Casimir bounds for a Heisenberg magnet on a graph of eight sites and 13 bonds

Site i has spin sᵢ and spin vector Sᵢ (ħ = 1). Enclose the lowest eigenvalue E₀ of
  (a) H = 2S₁·S₂ + 2S₁·S₃ + 4S₁·S₄ + 2S₂·S₄ + 2S₂·S₅ + 4S₂·S₆ + 2S₃·S₄ + 2S₃·S₅ + 4S₃·S₆ + 4S₄·S₅ + 3S₄·S₆ + 3S₆·S₇ + 3S₆·S₈, with spin 3/2 on sites 1 and 5; 1 on sites 2, 3 and 6; 2 on sites 4, 7 and 8
  (b) H = S₁·S₂ + S₁·S₃ + S₁·S₄ + S₂·S₄ + 3S₂·S₅ + 3S₂·S₆ + S₃·S₄ + 3S₃·S₅ + 3S₃·S₆ + S₄·S₅ + S₄·S₆ + 4S₆·S₇ + 3S₆·S₈, with all spins 1

Bounds are rounded outwards (lower ones down, upper ones up). Percentages come from the rounded numbers as printed.

(a) Giving each term its own lowest eigenvalue, E₀ ≥ −111. Larger blocks can do better, and the addition of angular momenta solves some of them.

If the spins of two groups of sites add up to p ≥ q, the scalar product of their spin vectors is at least −q(p + 1). Allowing stars (a site with some of its neighbours), write H as the sum of the left sides in
  S₁·(S₂ + S₃ + S₄) ≥ −(3/2)·5 = −15/2
  S₂·(S₁ + S₄ + S₅ + S₆) ≥ −1·7 = −7
  S₃·(S₁ + S₄ + S₅ + S₆) ≥ −7
  2S₄·(S₁ + S₅) ≥ −2·2·4 = −16
  S₄·(S₁ + S₂ + S₃ + S₅) ≥ −2·6 = −12
  S₅·(S₂ + S₃ + S₄) ≥ −15/2
  3S₆·(S₂ + S₃ + S₄ + S₇ + S₈) ≥ −3·1·9 = −27
The shared terms add up: 1 + 1 = 2 for S₁·S₂, S₁·S₃, S₂·S₄, S₂·S₅, S₃·S₄, S₃·S₅; 1 + 2 + 1 = 4 for S₁·S₄; 1 + 3 = 4 for S₂·S₆, S₃·S₆; 2 + 1 + 1 = 4 for S₄·S₅. So E₀ ≥ −84.

Over all pairs of a group with total spin S, Σ Sᵢ·Sⱼ = [S(S+1) − Σ sᵢ(sᵢ+1)]/2. Allowing fully connected groups, write H as the sum of the left sides in
  S₂·(S₁ + S₅ + S₆) ≥ −1·5 = −5
  S₃·(S₁ + S₅ + S₆) ≥ −5
  2S₄·(S₁ + S₅) ≥ −16
  3S₆·(S₂ + S₃ + S₄ + S₇ + S₈) ≥ −27
  S₁·S₂ + S₁·S₄ + S₂·S₄ ≥ (3/4 − 15/4 − 2 − 6)/2 = −11/2
  S₁·S₃ + S₁·S₄ + S₃·S₄ ≥ −11/2
  S₂·S₄ + S₂·S₅ + S₄·S₅ ≥ (3/4 − 2 − 6 − 15/4)/2 = −11/2
  S₃·S₄ + S₃·S₅ + S₄·S₅ ≥ −11/2
Here 1 + 1 = 2 for S₁·S₂, S₂·S₅, S₁·S₃, S₃·S₅, S₂·S₄, S₃·S₄; 1 + 3 = 4 for S₂·S₆, S₃·S₆; 2 + 1 + 1 = 4 for S₁·S₄, S₄·S₅. So E₀ ≥ −75. Allowing bipartite blocks (two groups with every bond between them) gains nothing.

For an upper bound, take the state with
  S₂ + S₃ + S₇ + S₈ (spin 6) and S₆ coupled to spin 5 up, with scalar product −7 and ⟨S₂ᶻ⟩ = ⟨S₃ᶻ⟩ = 35/36, ⟨S₆ᶻ⟩ = −5/6, ⟨S₇ᶻ⟩ = ⟨S₈ᶻ⟩ = 35/18
  S₄ and S₁ + S₅ (spin 3) coupled to spin 1 down, with scalar product −8 and ⟨S₁ᶻ⟩ = ⟨S₅ᶻ⟩ = −1, ⟨S₄ᶻ⟩ = 1
In a group of sites at its largest spin p, Sᵢ acts as sᵢ/p times the group's spin, and an inner bond gives sᵢsⱼ. The moments follow from a rule: if spins p and q are coupled to total spin S with Sᶻ = S, the first has the mean z component [S(S+1) + p(p+1) − q(q+1)]/(2S + 2). A bond between separate factors of the state gives ⟨Sᵢᶻ⟩⟨Sⱼᶻ⟩. This gives ⟨H⟩ = 2·(−1)·(35/36) + 2·(−1)·(35/36) + 4·(−4) + 2·(35/36) + 2·(35/36)·(−1) + 4·(−7/6) + 2·(35/36) + 2·(35/36)·(−1) + 4·(−7/6) + 4·(−4) + 3·(−5/6) + 3·(−7/3) + 3·(−7/3) = −1111/18 ≤ −61.7222.

Hence −75 ≤ E₀ ≤ −61.7222, a gap of 22% of the trial energy's depth below the spectrum's mean (at 0).

(b) Term by term, E₀ ≥ −52.

Allowing stars, write H as the sum of the left sides in
  S₆·S₇ ≥ −1·2 = −2
  (1/2)S₁·(S₂ + S₃ + S₄) ≥ −(1/2)·1·4 = −2
  (1/2)S₂·(S₁ + S₄ + S₅ + S₆) ≥ −(1/2)·1·5 = −5/2
  (1/2)S₃·(S₁ + S₄ + S₅ + S₆) ≥ −5/2
  (1/2)S₄·(S₁ + S₂ + S₃ + S₅) ≥ −5/2
  2S₅·(S₂ + S₃) ≥ −2·1·3 = −6
  (1/2)S₅·(S₂ + S₃ + S₄) ≥ −2
  (1/2)S₆·(S₇ + S₈) ≥ −(1/2)·1·3 = −3/2
  (3/2)S₆·(S₂ + S₃ + S₇ + S₈) ≥ −(3/2)·1·5 = −15/2
  S₆·(S₂ + S₃ + S₄ + S₇ + S₈) ≥ −1·6 = −6
Here 1 + 1/2 + 3/2 + 1 = 4 for S₆·S₇; 1/2 + 1/2 = 1 for S₁·S₂, S₁·S₃, S₁·S₄, S₂·S₄, S₃·S₄, S₄·S₅; 1/2 + 2 + 1/2 = 3 for S₂·S₅, S₃·S₅; 1/2 + 3/2 + 1 = 3 for S₂·S₆, S₃·S₆, S₆·S₈. So E₀ ≥ −69/2 = −34.5.

Allowing fully connected groups, write H as the sum of the left sides in
  S₆·S₇ ≥ −2
  (1/2)S₁·(S₂ + S₃) ≥ −3/2
  (5/2)S₅·(S₂ + S₃) ≥ −(5/2)·1·3 = −15/2
  2S₆·(S₂ + S₃ + S₇ + S₈) ≥ −2·1·5 = −10
  S₆·(S₂ + S₃ + S₄ + S₇ + S₈) ≥ −6
  (1/2)[S₁·S₂ + S₁·S₄ + S₂·S₄] ≥ (1/2)(0 − 3·2)/2 = −3/2
  (1/2)[S₁·S₃ + S₁·S₄ + S₃·S₄] ≥ −3/2
  (1/2)[S₂·S₄ + S₂·S₅ + S₄·S₅] ≥ −3/2
  (1/2)[S₃·S₄ + S₃·S₅ + S₄·S₅] ≥ −3/2
Here 1 + 2 + 1 = 4 for S₆·S₇; 1/2 + 1/2 = 1 for S₁·S₂, S₁·S₃, S₁·S₄, S₂·S₄, S₃·S₄, S₄·S₅; 5/2 + 1/2 = 3 for S₂·S₅, S₃·S₅; 2 + 1 = 3 for S₂·S₆, S₃·S₆, S₆·S₈. So E₀ ≥ −33. Allowing bipartite blocks gains nothing.

For an upper bound, take the state with
  S₂ + S₃ + S₄ + S₇ + S₈ (spin 5) and S₁ + S₅ + S₆ (spin 3) coupled to spin 2 up, with scalar product −18 and ⟨S₁ᶻ⟩ = ⟨S₅ᶻ⟩ = ⟨S₆ᶻ⟩ = −2/3, ⟨S₂ᶻ⟩ = ⟨S₃ᶻ⟩ = ⟨S₄ᶻ⟩ = ⟨S₇ᶻ⟩ = ⟨S₈ᶻ⟩ = 4/5
This gives ⟨H⟩ = −6/5 − 6/5 − 6/5 + 1 + 3·(−6/5) + 3·(−6/5) + 1 + 3·(−6/5) + 3·(−6/5) − 6/5 − 6/5 + 4·(−6/5) + 3·(−6/5) = −134/5 = −26.8.

Hence −33 ≤ E₀ ≤ −26.8, a gap of 23% of the trial energy's depth below the spectrum's mean (at 0). Numerically (uncertified) E₀ ≈ −28.1952, so the lower bound has 77% of the slack.